Local energies for the quantum dimer model on a graph of ten sites and 18 bonds

The bonds ⟨ij⟩ are 1–2, 1–3, 2–3, 2–4, 3–4, 3–5, 3–6, 4–6, 4–7, 5–6, 5–8, 6–7, 6–8, 6–9, 7–9, 8–9, 8–10, 9–10. The states are the coverings of all sites by disjoint bonds. Each way of re-pairing two dimers has amplitude −t, and adds v to the energy of the covering that allows it. Enclose the lowest eigenvalue E₀ for
  (a) t = 2; v = 3
  (b) t = 1; v = 3
  (c) t = 3; v = −4

Bounds are rounded outwards (lower ones down, upper ones up). Percentages come from the rounded numbers as printed.

(a) No off-diagonal element is positive, so by Perron–Frobenius some ground state is nonnegative and has every symmetry. The amplitudes are ψ₁ on [1–2 3–4 5–6 7–9 8–10], ψ₂ on [1–2 3–4 5–8 6–7 9–10], ψ₃ on [1–2 3–5 4–6 7–9 8–10], ψ₄ on [1–2 3–5 4–7 6–8 9–10], ψ₅ on [1–2 3–5 4–7 6–9 8–10], ψ₆ on [1–2 3–6 4–7 5–8 9–10], ψ₇ on [1–3 2–4 5–6 7–9 8–10], ψ₈ on [1–3 2–4 5–8 6–7 9–10]. On the amplitudes, H acts as
  (Hψ)₁ = 6ψ₁ − 2ψ₃ − 2ψ₇
  (Hψ)₂ = 6ψ₂ − 2ψ₆ − 2ψ₈
  (Hψ)₃ = −2ψ₁ + 6ψ₃ − 2ψ₅
  (Hψ)₄ = 6ψ₄ − 2ψ₅ − 2ψ₆
  (Hψ)₅ = −2ψ₃ − 2ψ₄ + 6ψ₅
  (Hψ)₆ = −2ψ₂ − 2ψ₄ + 6ψ₆
  (Hψ)₇ = −2ψ₁ + 3ψ₇
  (Hψ)₈ = −2ψ₂ + 3ψ₈
The row sums are 2, 2, 2, 2, 2, 2, 1, 1, so E₀ ≥ 1 (Gershgorin).

For any positive ψ, the lowest level is a weighted average of the entry-by-entry ratios Hψ/ψ, as the overlap of ψ with that nonnegative ground state shows. So the least ratio is a lower bound (Barta), while ⟨H⟩ is an upper bound. ψ = (4, 4, 4, 4, 4, 4, 5, 5) gives Hψ = (6, 6, 8, 8, 8, 8, 7, 7), with ratios 1.5, 1.5, 2, 2, 2, 2, 1.4, 1.4. The least gives E₀ ≥ 7/5 = 1.4, and ⟨H⟩ = (24 + 24 + 32 + 32 + 32 + 32 + 35 + 35)/(16 + 16 + 16 + 16 + 16 + 16 + 25 + 25) = 123/73 ≤ 1.6850.

ψ = (10, 10, 8, 7, 7, 8, 14, 14) gives Hψ = (16, 16, 14, 12, 12, 14, 22, 22), with ratios of about 1.6, 1.6, 1.75, 1.71, 1.71, 1.75, 1.57, 1.57. The least gives E₀ ≥ 11/7 ≥ 1.5714, and ⟨H⟩ = (160 + 160 + 112 + 84 + 84 + 112 + 308 + 308)/(100 + 100 + 64 + 49 + 49 + 64 + 196 + 196) = 664/409 ≤ 1.6235.

Hence 1.5714 ≤ E₀ ≤ 1.6235, a gap of 3.8% of the trial energy's depth below the best unsymmetrized configuration (at 3). Numerically (uncertified) E₀ ≈ 1.6199, so the lower bound has 93% of the slack.

(b) Now
  (Hψ)₁ = 6ψ₁ − ψ₃ − ψ₇
  (Hψ)₂ = 6ψ₂ − ψ₆ − ψ₈
  (Hψ)₃ = −ψ₁ + 6ψ₃ − ψ₅
  (Hψ)₄ = 6ψ₄ − ψ₅ − ψ₆
  (Hψ)₅ = −ψ₃ − ψ₄ + 6ψ₅
  (Hψ)₆ = −ψ₂ − ψ₄ + 6ψ₆
  (Hψ)₇ = −ψ₁ + 3ψ₇
  (Hψ)₈ = −ψ₂ + 3ψ₈
The row sums are 4, 4, 4, 4, 4, 4, 2, 2, so E₀ ≥ 2.

ψ = (2, 2, 1, 1, 1, 1, 5, 5) gives Hψ = (6, 6, 3, 4, 4, 3, 13, 13), with ratios 3, 3, 3, 4, 4, 3, 2.6, 2.6. The least gives E₀ ≥ 13/5 = 2.6, and ⟨H⟩ = (12 + 12 + 3 + 4 + 4 + 3 + 65 + 65)/(4 + 4 + 1 + 1 + 1 + 1 + 25 + 25) = 84/31 ≤ 2.7097.

ψ = (7, 7, 3, 2, 2, 3, 20, 20) gives Hψ = (19, 19, 9, 7, 7, 9, 53, 53), with ratios of about 2.71, 2.71, 3, 3.5, 3.5, 3, 2.65, 2.65. The least gives E₀ ≥ 2.65, and ⟨H⟩ = (133 + 133 + 27 + 14 + 14 + 27 + 1060 + 1060)/(49 + 49 + 9 + 4 + 4 + 9 + 400 + 400) = 617/231 ≤ 2.6710.

Hence 2.65 ≤ E₀ ≤ 2.6710, a gap of 6.4% of the trial energy's depth below the best unsymmetrized configuration (at 3). Numerically E₀ ≈ 2.6656, so the lower bound has 74% of the slack.

(c) Now
  (Hψ)₁ = −8ψ₁ − 3ψ₃ − 3ψ₇
  (Hψ)₂ = −8ψ₂ − 3ψ₆ − 3ψ₈
  (Hψ)₃ = −3ψ₁ − 8ψ₃ − 3ψ₅
  (Hψ)₄ = −8ψ₄ − 3ψ₅ − 3ψ₆
  (Hψ)₅ = −3ψ₃ − 3ψ₄ − 8ψ₅
  (Hψ)₆ = −3ψ₂ − 3ψ₄ − 8ψ₆
  (Hψ)₇ = −3ψ₁ − 4ψ₇
  (Hψ)₈ = −3ψ₂ − 4ψ₈
The row sums are −14, −14, −14, −14, −14, −14, −7, −7, so E₀ ≥ −14.

ψ = (9, 9, 13, 15, 15, 13, 3, 3) gives Hψ = (−120, −120, −176, −204, −204, −176, −39, −39), with ratios of about −13.33, −13.33, −13.54, −13.6, −13.6, −13.54, −13, −13. The least gives E₀ ≥ −68/5 = −13.6, and ⟨H⟩ = (−1080 − 1080 − 2288 − 3060 − 3060 − 2288 − 117 − 117)/(81 + 81 + 169 + 225 + 225 + 169 + 9 + 9) = −595/44 ≤ −13.5227.

ψ = (25, 25, 38, 45, 45, 38, 8, 8) gives Hψ = (−338, −338, −514, −609, −609, −514, −107, −107), with ratios of about −13.52, −13.52, −13.53, −13.53, −13.53, −13.53, −13.375, −13.375. The least gives E₀ ≥ −203/15 ≥ −13.5334, and ⟨H⟩ = (−8450 − 8450 − 19532 − 27405 − 27405 − 19532 − 856 − 856)/(625 + 625 + 1444 + 2025 + 2025 + 1444 + 64 + 64) = −5113/378 ≤ −13.5264.

Hence −13.5334 ≤ E₀ ≤ −13.5264, a gap of 0.13% of the trial energy's depth below the best unsymmetrized configuration (at −8). Numerically E₀ ≈ −13.52652, so the lower bound has 98% of the slack.